A Delsarte–Yudin test of the tensor product of simplices with 4 and 6 vertices as a ground state of 1/(r² + 1) on S¹⁴

N = 24 classical particles lie on the unit sphere in ℝ¹⁵, and r is the chord between two. The energy E sums 1/(r² + 1) over all 276 pairs, and E₀ is its minimum. The candidate is the tensor products of unit vectors to the vertices of regular simplices of 4 and 6 points.

Bounds are rounded outwards (lower ones down, upper ones up). Unlike other decimals, differences from a bound (also as percentages) use its printed value, and shares of the slack are rounded so that they add up.

Inner products multiply. Changing a factor contributes −1/3 and −1/5 respectively, in 3 and 5 ways.

With t = x·y = 1 − r²/2, a pair has f(t) = 1/(3 − 2t). The zonal polynomials of S¹⁴ are P₁ = t, P₂ = (15t² − 1)/14, P₃ = (17t³ − 3t)/14, P₄ = (323t⁴ − 102t² + 3)/224, P₅ = (399t⁵ − 190t³ + 15t)/224, … Decimals are calculated from unrounded values, and then rounded.
t | partners n | f | P₂ | P₃ | P₄ | P₅
−1/3 | 3 | 3/11 | 1/21 | 5/189 | −11/567 | 1/567
−1/5 | 5 | 5/17 | −1/35 | 29/875 | −11/4375 | −157/21875
1/15 | 15 | 15/43 | −1/15 | −47/3375 | 577/50625 | 1067/253125
So E/N = ½ Σ n f = 60479/16082. The candidate's structure factors S_k = 1 + Σ n P_k are S₁ = 0, S₂ = 0, S₃ = 544/525, S₄ = 2888/2625, S₅ = 8132/7875, so it's a 2-design. Any configuration's S_k are sums of squares, and for h = Σ c_k P_k,
2E/N = 24c₀ − h(1) + Σ n (f − h) + Σ_(k≥1) c_k S_k.
A bound needs h ≤ f and c₁, c₂, … ≥ 0.

Interpolating f at its own −1/3, −1/3, −1/5, −1/5, 1/15, 1/15 gives Newton coefficients 3/11, 18/121, 180/2057, 1800/34969, 54000/1503667, 0.025055, and h = 0.343931 + 0.240767 P₁ + 0.156293 P₂ + 0.0909154 P₃ + 0.0422807 P₄ + 0.014066 P₅. It proves E₀/N ≥ 3.6830, and misses the candidate by (c₃S₃ + c₄S₄ + c₅S₅)/2 ≈ 0.078.

In an ideal 2-design, the 23 partners would have Σt = −1, Σt² = 3/5. Radau quadrature puts them at −1 and the root of 55t + 1, with weights 0.59, 22.41. The divided differences of f at −1, −1/55, −1/55 are
order 0: 1/5, 55/167, 55/167
order 1: 22/167, 6050/27889
order 2: 2420/27889
Newton's products expand as
t + 1 = 1 + P₁
(t + 1)(t + 1/55) = 14/165 + (56/55) P₁ + (14/15) P₂
So h = 141857/418335 + (6138/27889) P₁ + (6776/83667) P₂. The slack f − h = (2420/27889)(t + 1)(t + 1/55)²/(3/2 − t) is nonnegative on [−1, 1). Hence E₀/N ≥ (24c₀ − h(1))/2 = (24 × 141857/418335 − 89269/139445)/2, and
3.7491 ≤ E₀/N ≤ 3.7607.

These bounds differ by 0.0116, which is 5.9% of the 0.196 saved over random positions. Of the slack, 40.7% comes from t = −1/3, 29.2% from t = −1/5 and 30.1% from t = 1/15. The candidate is not a ground state: numerical descent reaches a verified E/N ≤ 3.7542, which is below the candidate's E/N by 0.00646, or 56% of the gap. So 3.7491 ≤ E₀/N ≤ 3.7542.

Lower degrees give 3.725 (degree 1, contacts at −0.043).